Choosing N-representability conditions beyond P, Q and G: 10 electrons in 8 orbitals of dihydroxycarbene with its O1–C–O3–H5 dihedral at 60°

Dihydroxycarbene (CH₂O₂, SMILES O[C]O, with its heavy atoms numbered from the left), turned about its C–O3 bond so that the dihedral O1–C–O3–H5 is 60° (from 0°). Bond lengths in Å: O1–H4, O3–H5 0.99. We keep 10 electrons in 8 localized RHF/cc-pVDZ orbitals, and freeze the other 14. Filled in the mean field: 1 = σ(O1–H4), 2 = σ(O3–H5), 3 = sp(O1), 4 = p(O1), 5 = p(O3). Empty: 6 = p(C), 7 = σ*(O3–H5), 8 = σ*(O1–H4).

H = Σ h_pq E_pq + ½ Σ (pq|rs)(E_pq E_rs − δ_qr E_ps), where E_pq = a_p†a_q + b_p†b_q, and a and b annihilate up and down electrons. Our bounds are for this finite model, defined by these rounded integrals, with h_pq = h_qp, (pq|rs) = (qp|rs) = (rs|pq) and all others zero. Repulsion integrals under 10 were replaced by their mean field. All energies are in millihartree.
h11 = −5100, h22 = −4337, h33 = −4955, h44 = −4700, h55 = −3958, h66 = −3372, h77 = −3049, h88 = −3714, h12 = −10, h13 = −235, h14 = −4, h15 = −18, h17 = −15, h18 = −705, h23 = 8, h25 = −7, h26 = −58, h27 = −446, h28 = −16, h35 = 14, h37 = 13, h38 = −49, h45 = −9, h46 = 440, h56 = 69, h58 = −42, h67 = −17, h68 = −11, h78 = −19
(11|11) = 836, (11|22) = 233, (11|33) = 603, (11|44) = 609, (11|55) = 244, (11|66) = 351, (11|77) = 219, (11|88) = 696, (22|22) = 816, (22|33) = 206, (22|44) = 236, (22|55) = 629, (22|66) = 337, (22|77) = 689, (22|88) = 226, (33|33) = 894, (33|44) = 669, (33|55) = 220, (33|66) = 376, (33|77) = 193, (33|88) = 538, (44|44) = 694, (44|55) = 253, (44|66) = 425, (44|77) = 219, (44|88) = 522, (55|55) = 742, (55|66) = 380, (55|77) = 539, (55|88) = 234, (66|66) = 574, (66|77) = 302, (66|88) = 319, (77|77) = 665, (77|88) = 214, (88|88) = 661
(13|13) = 39, (14|14) = 48, (18|18) = 176, (25|25) = 51, (26|26) = 16, (27|27) = 173, (34|34) = 69, (36|36) = 16, (38|38) = 38, (46|46) = 77, (48|48) = 20, (56|56) = 23, (57|57) = 23
(11|13) = 33, (11|17) = 15, (11|18) = 98, (11|25) = 10, (11|26) = −11, (11|38) = 45, (11|46) = −118, (11|56) = 15, (11|58) = −16, (22|13) = −10, (22|24) = 17, (22|26) = 66, (22|27) = 93, (22|28) = 16, (22|46) = 32, (22|56) = −59, (22|58) = 22, (22|67) = 22, (33|13) = 35, (33|18) = 175, (33|26) = −14, (33|27) = 12, (33|35) = 10, (33|37) = −13, (33|38) = −10, (33|45) = −10, (33|46) = −139, (33|56) = 20, (44|13) = 17, (44|18) = 155, (44|26) = −18, (44|27) = 15, (44|46) = −118, (44|56) = 24, (55|13) = −11, (55|26) = 39, (55|27) = 162, (55|46) = 38, (55|56) = −69, (55|58) = 29, (55|67) = 28, (66|18) = 61, (66|26) = −27, (66|27) = 53, (66|38) = −13, (66|45) = 10, (66|46) = 51, (66|56) = 30, (77|24) = 15, (77|26) = 53, (77|27) = 19, (77|28) = 15, (77|46) = 26, (77|56) = −48, (77|58) = 18, (77|67) = 12, (88|13) = 17, (88|17) = 13, (88|18) = 27, (88|25) = 10, (88|38) = 36, (88|46) = −94, (88|56) = 12, (88|58) = −15
(13|18) = 20, (13|38) = 29, (13|46) = −16, (14|16) = −19, (14|34) = 27, (14|36) = −14, (14|48) = 24, (14|68) = −12, (16|34) = −13, (16|48) = −11, (18|46) = −49, (25|57) = 26, (26|27) = 12, (26|56) = −14, (27|46) = 10, (27|56) = −24, (27|58) = 10, (27|67) = 24, (34|36) = −31, (34|48) = 11

How cheaply can we bound the energy E of the lowest singlet to within 0.2? The variational 2-RDM (two-electron reduced density matrix) lower bound, or bootstrap, is a semidefinite program. Its unknowns are the one- and two-body moments (expectation values), and it minimizes ⟨H⟩ under conditions that the true state meets. The moments that it finds, the minimizer, need not be those of any state. They can be taken real, and averaged over spin rotations. We start with the sum rules ⟨N⟩ = 10, ⟨E_pq N⟩ = 10⟨E_pq⟩ and ⟨S²⟩ = 0, and with ⟨O†O⟩ ≥ 0 for every O that removes two electrons (the P condition), adds two (Q) or moves one (G). At each step we try further conditions, going on to larger ones, up to a limit, if none gains much. We shortlist them by their results, and from that list keep the cheapest that meets the target, or else the cheapest that gains at least two thirds as much as the best.

For orbital 1, say, α1 = a1†a1, β1 = b1†b1, α1′ = 1 − α1, n1 = E11, m1 = 2 − n1, S1 is its spin, and z1, s1 and d1 project on zero, single and double occupation. A configuration lists the number of electrons in each orbital. The upper bound comes from a trial state, here the lowest singlet eigenvector, at −26967.910. Its main configurations, with their weights rounded down, are 22222000 97.4%, 02222002 0.75%, 20222020 0.74%, 22202200 0.36%, 12212101 0.25%, 22212100 0.15%. Numbers are computed in floating point unless they are called proved. Proved bounds are rounded outwards. Unproved energies and gains can be off by 1 in their last digit, as we round them so that they add up. Working uses the printed numbers, an expectation value given without working uses the unrounded moments, and a 0 may be a small number rounded.

Step 1. P, Q and G give −26970.794, which leaves a gap of 2.884. We show a few of the moments, rounded, in units of 10⁻⁴. We mostly pick ones that differ a lot from the trial state's, or that a test below depends on.
moment | meaning | trial state | minimizer
d8 | σ*(O1–H4) doubly occupied | 85 | 93
m2m4 | holes in σ(O3–H5) times holes in p(O1) | 4 | 108
m2n6 | holes in σ(O3–H5) times electrons in p(C) | 16 | 110
m5n6 | holes in p(O3) times electrons in p(C) | 21 | 70
n7n8 | electrons in σ*(O3–H5) times electrons in σ*(O1–H4) | 4 | 105
S4·S8 | spin correlation of p(O1) and σ*(O1–H4) | 6 | 16
E64² | a pair from p(O1) to p(C) | −1218 | −1421
Against the trial state, the minimizer changes the terms of H that move no electrons by +3.70. Among the others, it saves most on moving a pair from p(O1) to p(C) (−1.56), then a pair from σ(O1–H4) to σ*(O1–H4) (−0.80), then two electrons from σ(O1–H4) and p(O1) to p(C) and σ*(O1–H4) (−0.61).
With K = n6 + n7 + n8 electrons excited, ⟨K(K − 1)⟩/⟨K⟩ would be 1 for double excitations alone. It is 1.00 in the trial state and 2.00 in the minimizer, whose excitations come in larger bunches.

Erdahl's T1 condition is ⟨O†O + OO†⟩ ≥ 0 for any sum O of products of three annihilators. The three-body terms cancel. T2 is like T1, but for products of a creator followed by two annihilators. The negative eigenvalues of the whole T1 matrix, over spin orbitals, add up to −562 in those units, with most weight on products of the orbitals 148 (14%), 267 (9%), 127 (6%) and 468 (5%). Those of T2 add up to −3837, led by 6†18 (3%), 4†27 (2%), 8†18 (2%) and 8†46 (2%).

To find the numbered tests, we scan thousands of simple inequalities at the minimizer, and pick a few that it breaks, favouring short ones with a large estimated gain.

(1) X = α6 + α7 − α2′ − α5′ takes integer values, so X(X − 1) ≥ 0.
⟨½X(X − 1)⟩ = ⟨α2′ + α5′ + α2′α5′ − α2′α6 − α2′α7 − α5′α6 − α5′α7 + α6α7⟩ = 86 + 20 + 4 − 28 − 85 − 19 − 10 + 23 = −9, which is impossible. The trial state gives 0.5.

(2) The spin of p(O1) can couple to σ*(O1–H4) only while that holds one electron, and S4·S8 is −¾ in a singlet and ¼ in a triplet. So S4·S8 ≤ ¼ s8.
⟨¼ s8 − S4·S8⟩ = ¼(26) − 16 = −9.5, which is impossible. The trial state gives 1.2.

T2′ extends T2 by letting each of its two squares add its own single annihilators, on any of the same orbitals, to O. Braces limit O to some orbitals. Three sets in braces give the orbitals for each of O's three factors. Doublet or quartet limits O to that spin. We can ask that a few orbitals have a positive reduced density matrix, with only the electron numbers and spins that the other orbitals can complete. Its higher moments are new unknowns, shared with any other condition on those orbitals.
A condition's cost is its number of Lagrange multipliers: one for an equation or inequality, and r(r + 1)/2 for each spin block with r rows, which makes 6304 for P, Q and G. Its least eigenvalue is that of its matrix at the current minimizer, in the moments' units, with a row for each distinct product of operators. Its gain is the rise in the bound when we add it and solve again. A density matrix has a row for each allowed state. Higher moments are chosen to make the least eigenvalue as large as possible, even where kept conditions share them.
To search for good orbitals for a type of condition, we estimate the gains of many choices, solve with up to three of the most promising, and list the best. Other candidates may just take the orbitals of a numbered test. In all we solve with 11 conditions, and list 7.
condition | cost | least eigenvalue | gain
(2) alone | 1 | – | 0.102
T1 on {1,3,4,8} | 220 | −18 | 0.401
doublet T1 on {1,3}{1,3,8}{2,4,6} | 300 | −18 | 0.360
T2′ on {1,6,8} | 606 | −19 | 0.254
density matrix of {2,5,6,7} | 902 | −0.52 | 1.455
T2 on {1,4,5,6,8}†{1,3}{4,8} | 1030 | −16 | 0.438
T1 on {6,7,8}{1,3,4,6}{1,3,4,6} | 1110 | −19 | 0.387
We keep the density matrix of {2,5,6,7}, and the gap falls to 1.429.

Step 2. The unit is now 10⁻⁵.
moment | meaning | trial state | minimizer
z4 | p(O1) empty | 396 | 475
m1n6 | holes in σ(O1–H4) times electrons in p(C) | 287 | 813
m2n8 | holes in σ(O3–H5) times electrons in σ*(O1–H4) | 42 | 745
S1·S6 | spin correlation of σ(O1–H4) and p(C) | 57 | 135
E81² | a pair from σ(O1–H4) to σ*(O1–H4) | −17427 | −17863
⟨K(K − 1)⟩/⟨K⟩ is 1.54, against 1.00 in the trial state.

The negative eigenvalues of T1 add up to −3060, led by 146 (8%), 278 (8%), 148 (7%) and 367 (5%). Those of T2 add up to −20024, led by 8†46 (4%), 6†18 (3%), 8†18 (3%) and 1†18 (3%).

(3) This tests the amplitude for moving two electrons from σ(O1–H4) and p(C) to p(O1) and σ*(O1–H4) with the T1 operators u = b1a4a6, v = a4a6b7 and w = a4b4a8, writing (u,v) for ⟨u†v + vu†⟩.
(u,u) = ⟨β1α4α6 + β1′α4′α6′⟩ = ⟨α6 + β1′α4′ − β1′α6 − α4′α6⟩ = 780 + 148 − 248 − 678 = 2
(v,v) = ⟨α4α6β7 + α4′α6′β7′⟩ = ⟨α4′ − α4′α6 − α4′β7 + α6β7⟩ = 682 − 678 − 51 + 65 = 18
(w,w) = ⟨α4β4α8 + α4′β4′α8′⟩ = ⟨α8 + α4′β4′ − α4′α8 − β4′α8⟩ = 1044 + 475 − 119 − 190 = 1210
(u,v) = ⟨−b7†b1α4′ + b7†b1α6⟩ = −(−4) + 24 = 28
(u,w) = ⟨−a8†b4†b1a6⟩ = −233
(v,w) = ⟨−a6†b7†b4a8⟩ = 21
For O = 5u − 2v + w, (O,O) = 25(2) + 4(18) + 1210 − 20(28) + 10(−233) − 4(21) = −1642, which is impossible. The trial state gives 2645.

(4) W = S4·S6 − S4·S8 vanishes unless p(O1) has an unpaired electron. If only orbital 6 has one too, W ≥ −¾, and if only 8 has, W ≥ −¼. If both have, W is 0 in the quartet and ±½√3 in the doublets. So, rounding down, W ≥ −⅞ s4.
⟨⅞ s4 + S4·S6 − S4·S8⟩ = ⅞(413) + (−307) − 107 ≈ −53, which is impossible. The trial state gives 33.

(5) The spin of p(C) can couple to σ(O1–H4) only while that holds one electron. So S1·S6 ≤ ¼ s1.
⟨¼ s1 − S1·S6⟩ = ¼(262) − 135 = −69.5, which is impossible. The trial state gives 17.6.

We solve with 14 conditions, and list 10.
condition | cost | least eigenvalue | gain
(3) with any coefficients | 6 | −55 | 0.011
(5) for every choice of orbitals | 56 | – | 0.044
density matrix of {4,6,8} | 105 | −6.7 | 0.245
T2′ on {1,8}†{1,8}{4,6} | 336 | −124 | 0.225
(4) for every choice of orbitals | 336 | – | 0.043
T1 on {6,8}{1,3,8}{1,4,8} | 345 | −68 | 0.057
T2′ on {4,6,8} | 606 | −105 | 0.102
T1 on {1,3,4,6,8} | 875 | −87 | 0.151
quartet T2 on {1,3,4,6}†{6,8}{1,2,3,4,7,8} | 990 | −70 | 0.309
T2 on {1,4,5,6,8}†{1,3}{4,8} | 1030 | −87 | 0.129
We keep the density matrix of {4,6,8}, and the gap falls to 1.184.

Step 3. The unit is now 10⁻⁴.
moment | meaning | trial state | minimizer
m1m2 | holes in σ(O1–H4) times holes in σ(O3–H5) | 3 | 54
m2n8 | holes in σ(O3–H5) times electrons in σ*(O1–H4) | 4 | 71
n7n8 | electrons in σ*(O3–H5) times electrons in σ*(O1–H4) | 4 | 67
E81² | a pair from σ(O1–H4) to σ*(O1–H4) | −1743 | −1770
E61E84 | electrons from σ(O1–H4) to p(C) and from p(O1) to σ*(O1–H4) | −162 | −21
⟨K(K − 1)⟩/⟨K⟩ is 1.44, against 1.00 in the trial state.

The negative eigenvalues of T1 add up to −270, led by 468 (6%), 127 (6%), 278 (6%) and 367 (6%). Those of T2 add up to −1602, led by 6†18 (3%), 8†18 (3%), 1†18 (3%) and 8†46 (2%).

We solve with 24 conditions, and list 12. From a long list like this one we also drop some at random, but never the best of all.
condition | cost | least eigenvalue | gain
T2′ on {1,2} | 81 | 2.3 | 0.000
T1 on {1}{3,4,8}{1,3,4,8} | 84 | −2.4 | 0.050
T2′ on {1,3,4}†{8}{4,6,8} | 346 | −2.1 | 0.118
quartet T2 on {1,3,4,6}†{6,8}{1,2,3,4,7,8} | 990 | −3.7 | 0.147
T2 on {1,3,4,8}†{1,6}{4,6,8} | 1200 | −5.3 | 0.148
doublet T1 on {1,5,8}{3,4,8}{1,3,4,6} | 1225 | −4.9 | 0.112
density matrices of {1,3,7,8} and {1,4,6,8} | 1804 | −0.25 | 0.455
T1 on {2,6,8}{1,2,4,5}{1,6,7,8} | 2793 | −7.6 | 0.083
T2′ on {1,2,4,6,8}†{1,8}{1,4,6,8} | 2810 | −12 | 0.228
T1 on {1,2,3,4,5,6,8} | 6958 | −8.5 | 0.238
quartet T2 on {1,2,3,4,5,6,7,8}†{1,4,6,7,8}{2,4,6,7,8} | 7260 | −9.5 | 0.371
T2′ on {1,2,4,6,8}†{1,4,8}{1,3,6,8} | 7363 | −13 | 0.421
We keep the density matrices of {1,3,7,8} and {1,4,6,8}, and the gap falls to 0.729.

Step 4.
moment | meaning | trial state | minimizer
m1n7 | holes in σ(O1–H4) times electrons in σ*(O3–H5) | 3 | 33
m2n8 | holes in σ(O3–H5) times electrons in σ*(O1–H4) | 4 | 31
n7n8 | electrons in σ*(O3–H5) times electrons in σ*(O1–H4) | 4 | 39
E81² | a pair from σ(O1–H4) to σ*(O1–H4) | −1743 | −1756
E72E85 | electrons from σ(O3–H5) to σ*(O3–H5) and from p(O3) to σ*(O1–H4) | −184 | −298
Against the trial state, the minimizer changes the terms of H that move no electrons by +1.79. Among the others, it saves most on moving a pair from σ(O1–H4) to σ*(O1–H4) (−0.23), then two electrons from σ(O3–H5) and p(O3) to σ*(O3–H5) and σ*(O1–H4) (−0.23), then two electrons from σ(O1–H4) and p(O1) to p(C) and σ*(O1–H4) (−0.21).
⟨K(K − 1)⟩/⟨K⟩ is 1.24, against 1.00 in the trial state.

The negative eigenvalues of T1 add up to −161, led by 127 (11%), 568 (10%), 567 (7%) and 468 (6%). Those of T2 add up to −886, led by 8†27 (3%), 8†18 (3%), 1†46 (2%) and 1†36 (2%).

We solve with 10 conditions, and list 7.
condition | cost | least eigenvalue | gain
T2′ on {1,3,5} | 606 | −1.4 | 0.003
T2′ on {2,6,7,8}†{2,7}{5,6,8} | 2011 | −2.5 | 0.024
T1 on {4,5,6,7,8}{1,2,4,6,7,8}{1,2,5,6,7,8} | 6735 | −5.1 | 0.122
T2′ on {1,2,4,6,8}†{1,4,8}{1,3,6,8} | 7363 | −5.3 | 0.072
T2′ on {1,3,4,6,8} | 10455 | −3.3 | 0.200
T2′ on {2,4,5,6,7,8}†{2,6,8}{1,5,7,8} | 13839 | −7.6 | 0.095
all of T1 | 15792 | −6.0 | 0.213
We keep T2′ on {1,3,4,6,8}, and the gap falls to 0.529.

Step 5.
moment | meaning | trial state | minimizer
m1n7 | holes in σ(O1–H4) times electrons in σ*(O3–H5) | 3 | 39
m2n8 | holes in σ(O3–H5) times electrons in σ*(O1–H4) | 4 | 30
n7n8 | electrons in σ*(O3–H5) times electrons in σ*(O1–H4) | 4 | 44
E64² | a pair from p(O1) to p(C) | −1218 | −1238
E72E85 | electrons from σ(O3–H5) to σ*(O3–H5) and from p(O3) to σ*(O1–H4) | −184 | −270
⟨K(K − 1)⟩/⟨K⟩ is 1.22, against 1.00 in the trial state.

The negative eigenvalues of T1 add up to −140, led by 127 (14%), 468 (13%), 568 (13%) and 567 (7%). Those of T2 add up to −685, led by 8†27 (4%), 8†18 (3%), 1†56 (3%) and 1†46 (3%).

The stability condition is ⟨[O†, [H, O]]⟩ ≥ 0 for every combination O of the E_pq, which keeps N and S and so can't lower the energy.
We solve with 7 conditions, and list 6.
condition | cost | least eigenvalue | gain
density matrix of {2,6,7,8} | 902 | −0.14 | 0.112
stability condition | 2080 | – | 0.000
quartet T2 on {2,3,4,5,6,7,8}†{1,4,5,6,7,8}{2,4,5,6,7,8} | 10878 | −5.4 | 0.161
doublet T1 | 14196 | −5.2 | 0.150
all of T1 | 15792 | −5.2 | 0.162
quartet T2 | 25200 | −6.1 | 0.190
We keep quartet T2 on {2,3,4,5,6,7,8}†{1,4,5,6,7,8}{2,4,5,6,7,8}, and the gap falls to 0.368.

Step 6.
moment | meaning | trial state | minimizer
m1n7 | holes in σ(O1–H4) times electrons in σ*(O3–H5) | 3 | 15
m2n8 | holes in σ(O3–H5) times electrons in σ*(O1–H4) | 4 | 17
n7n8 | electrons in σ*(O3–H5) times electrons in σ*(O1–H4) | 4 | 18
E64² | a pair from p(O1) to p(C) | −1218 | −1233
E81E64 | electrons from σ(O1–H4) to σ*(O1–H4) and from p(O1) to p(C) | 939 | 950

The negative eigenvalues of T1 add up to −17, led by 468 (14%), 566 (14%), 466 (13%) and 257 (13%). Those of T2 add up to −118, led by 1†46 (5%), 8†18 (4%), 1†18 (4%) and 4†46 (4%).

condition | cost | least eigenvalue | gain
stability condition | 2080 | – | 0.000
doublet T1 | 14196 | −1.8 | 0.058
quartet T2 | 25200 | −1.0 | 0.029
T2′ on {1,2,4,5,6,7,8}†{4,5,6,7,8}{2,4,5,6,7,8} | 39235 | −3.7 | 0.172
T2 on {1,3,4,5,6,8}†{1,3,4,5,6,8}{1,3,4,6,7,8} | 47904 | −1.2 | 0.032
The last addition has cut the gain of quartet T2 from 0.190 to 0.029. We keep T2′ on {1,2,4,5,6,7,8}†{4,5,6,7,8}{2,4,5,6,7,8}, and the gap falls to 0.196.

These six additions cost 63379, and meet the target. Leaving out each addition in turn would lose 0.003, 0.000, 0.021, 0.110, 0.002 and 0.172. So quartet T2 on {2,3,4,5,6,7,8}†{1,4,5,6,7,8}{2,4,5,6,7,8}, the costliest that the target can spare, could now be dropped, which would save 10878 and leave a gap of 0.198. For comparison, P, Q and G would leave 1.185 with all of T1 at a cost of 15792, or 0.032 with all of T2′ at a cost of 164856.

For the conditions that we kept, the Lagrange multipliers write H as a constant plus terms with nonnegative expectation values (a sum-of-squares certificate, too long to print). Rounding them and the trial state, checking in exact arithmetic and rounding the result outwards proves −26968.107 ≤ E ≤ −26967.910.
Evaluating the certificate in the trial state shows where the remaining gap is, rounded so as to add up: 0.009 in P, 0.010 in Q, 0.034 in G, 0.003 in the density matrix of {2,5,6,7}, 0.013 in the density matrices of {1,3,7,8} and {1,4,6,8}, 0.051 in T2′ on {1,3,4,6,8}, 0.005 in quartet T2 on {2,3,4,5,6,7,8}†{1,4,5,6,7,8}{2,4,5,6,7,8} and 0.071 in T2′ on {1,2,4,5,6,7,8}†{4,5,6,7,8}{2,4,5,6,7,8}. The other condition has under 0.001.